Weighted cluster bounds for the Kondo lattice model on the checkerboard lattice at n = 5/4

Spin-½ electrons move on an infinite two-dimensional lattice with sites A and B in each cell. Each site i also has a localized spin ½, labelled i′. Each cell's bonds, with the far end's cell offset in brackets, are of two types:
  α (sides): A–B, A–B(1,0), B–A(0,1), A–B(1,−1), with t = 1
  β (diagonals): A–A(1,0), B–B(0,1), with t = 0.5
Each site has six bonds.

  H = −Σ_bonds t T_ij + Σ_sites J_K S_i·S_i′,

with T_ij = Σ_σ (c†_iσ c_jσ + h.c.), n_i = n_i↑ + n_i↓ and S_i the spin at i. Here J_K = 3. There are n = 5/4 electrons per site, or 5/2 per cell, and e is the ground-state energy per site. How well do clusters of 2 to 6 sites, and stars, bound e from below?

Bounds are rounded outwards (lower ones down, upper ones up), and levels are rounded down unless marked “about”. Unless stated otherwise, gaps and percentages come from the printed numbers.

Single bonds. Sharing each site's terms equally among its bonds writes H − μ Σ n_i, with μ = 4.7, as a sum of two-site operators h.
  α, 4 per cell: h = −T_12 + 0.5(S_1·S_1′ + S_2·S_2′) − (47/60)(n_1 + n_2). With N = 0 to 4 electrons the lowest levels are 0, −109/120 − 0.25√21 ≥ −2.0540, −3.6277, −2.475 − 0.25√21 ≥ −3.6207 and −47/15.
  β, 2 per cell: h = −0.5 T_12 + 0.5(S_1·S_1′ + S_2·S_2′) − (47/60)(n_1 + n_2). The levels are 0, −109/120 − 0.25√7 ≥ −1.5698, −2.7204, −2.475 − 0.25√7 ≥ −3.1365 and −47/15.
A cell has ⟨Σ n_i⟩ = 2.5, so e ≥ [4 × (−3.6277) + 2 × (−3.1365) + 4.7 × 2.5]/2 = −4.5169.

Stars. Give each site its own terms, with μ = 1.4, and half of each of its bonds. Its neighbours then enter through a single orbital 2, with hopping ½√(Σt²).
  Σt² = 4 × 1² + 2 × 0.5², so h = −√1.125 T_12 + 3 S_1·S_1′ − 1.4 n_1, with lowest levels 0, −3.9359, −4.4157, −3.225 − 0.025√2089 ≥ −4.3677 and −2.8 for N = 0 to 4.
So e ≥ [2 × (−4.4157) + 1.4 × 2.5]/2 = −2.6657.

Upper bounds come from trial states. Uncorrelated sites, filled at random so as to minimize just the on-site terms, have energy −1.6875. A Fermi sea among frozen local spins in a doubled cell (a net spin of 0.15 per site, densities that differ by up to 0.20 on equivalent sites) gives e ≤ −1.6838. Separate strips holding 2/3 of the bonds, in matrix-product states of bond dimension 120, give e ≤ −2.2701. A gap is the distance from a lower bound to −2.2701, relative to the energy −1.6875 + 2.2701 = 0.5826 gained over the uncorrelated sites.

Anderson's clusters. Averaging a ground state over the lattice's symmetries keeps its energy and gives equivalent terms equal means. All sites are equivalent. So if a cluster operator h has the same total coefficient, for each type of term, as one cell of H − μ Σ n_i, then 2e − 2.5μ = ⟨h⟩, which is at least the lowest level λ of h over all sectors of particle number and Sᶻ. Each bound has its own best μ, and a cluster's means refer to a mixture of the lowest states of h with the right density. The table gives the lower bound on e when each total is shared equally, and when the shares are optimized. Sites are named by position, so B10 is site B of cell (1,0).
row | sites | shape | bonds | largest sector | equal weights | optimized | gap | seconds
(a) | A01 B10 A11 | triangle | 2α 1β | 56 | −3.1659 | −3.1118 | 144% | <0.1
(b) | A01 B10 A11 B11 | complete graph | 4α 2β | 346 | −2.7752 | −2.7752 | 87% | <0.1
(c) | A01 B01 B10 A11 B11 | four triangles, one dangling site | 5α 2β | 2252 | −2.7835 | −2.7188 | 77% | 1
(d) | A01 A02 B10 A11 B11 A12 | five triangles | 6α 3β | 15184 | −2.7771 | −2.6467 | 65% | 43
With equal weights (c) and (d) each lose to some smaller cluster. Optimized, (c) with 5 sites beats every equal-weight row.

Number the sites as listed, from 1. Row (a) has bonds α 12 23, β 13. Its optimized weights, at μ = 2.02, round to
  h = −4(T_12 + T_23)/2 − T_13 + 2.9(S_1·S_1′ + S_3·S_3′)/2 + 3.1 S_2·S_2′ − 2.17(n_1 + n_3)/2 − 1.87 n_2.
With 0, 1, 2, … electrons the lowest levels are about 0.00, −6.21, −10.07, −11.274, −11.273, −10.44, −8.08. The proved minimum gives e ≥ [−11.2745 + 2.02 × 2.5]/2 ≥ −3.1123. A separate certificate, not shown, has less rounded coefficients, and its own minimum over all particle numbers gives −3.1118.

Row (c) has bonds α 12 13 15 34 45, β 14 35. In its certificate, at μ = 1.76, h is the sum over rows of the coefficient times the average of the operators.
operators | equal share | mean at equal shares (uncertified) | optimized coefficient, rounded
T_ij on α bonds, total −4:
  T_12 | 1/5 | 0.96 | −0.47
  T_13, T_15 | 2/5 | 0.59 | −2.03
  T_34, T_45 | 2/5 | 0.59 | −1.5
T_ij on β bonds, total −1:
  T_14 | 1/2 | 0.23 | −0.56
  T_35 | 1/2 | 0.25 | −0.44
S_i·S_i′, total 6:
  S_1·S_1′ | 1/5 | −0.32 | 2.25
  S_2·S_2′ | 1/5 | −0.43 | 0.15
  S_3·S_3′, S_5·S_5′ | 2/5 | −0.49 | 2.43
  S_4·S_4′ | 1/5 | −0.49 | 1.17
n_i, total −3.52:
  n_1 | 1/5 | 1.21 | −1.25
  n_2 | 1/5 | 1.31 | −0.12
  n_3, n_5 | 2/5 | 1.24 | −1.49
  n_4 | 1/5 | 1.25 | −0.66
The levels are about 0.00, −4.15, −6.90, −8.33, −9.44, −9.74, −9.839, −9.834, −9.38, −8.49, −7.04. The proved minimum gives e ≥ [−9.8389 + 1.76 × 2.5]/2 ≥ −2.7195. A separate certificate with less rounded coefficients gives −2.7188. Equal weights let ⟨T_12⟩ exceed ⟨T_34⟩ by 0.37, and the optimum brings both to about 0.59.

Reweighting (c) gains 0.0647, or 13% of its gap at equal weights. By the unrounded bounds of separate runs, reweighting only T_ij gives 47% of that gain, only S_i·S_i′ gives 26% and only n_i gives 4%. Reweighting all but T_ij gives 53%, all but S_i·S_i′ gives 50% and all but n_i gives 62%.

The gap 0.4487 of (c) splits among the terms of H by the difference of their uncertified means:
term | coefficient per site | mean in the bound | in the best trial state | part of the gap
T_ij on α bonds | −2 | 0.58718 | 0.35584 | 0.4627
T_ij on β bonds | −0.5 | 0.21822 | 0.12925 | 0.0445
S_i·S_i′ | 3 | −0.47843 | −0.49796 | −0.0586
These approximate parts add up to 0.4486.

Result: −2.6467 ≤ e ≤ −2.2701, a gap of 65%. The lower bound comes from row (d), by a separate certificate that is not shown.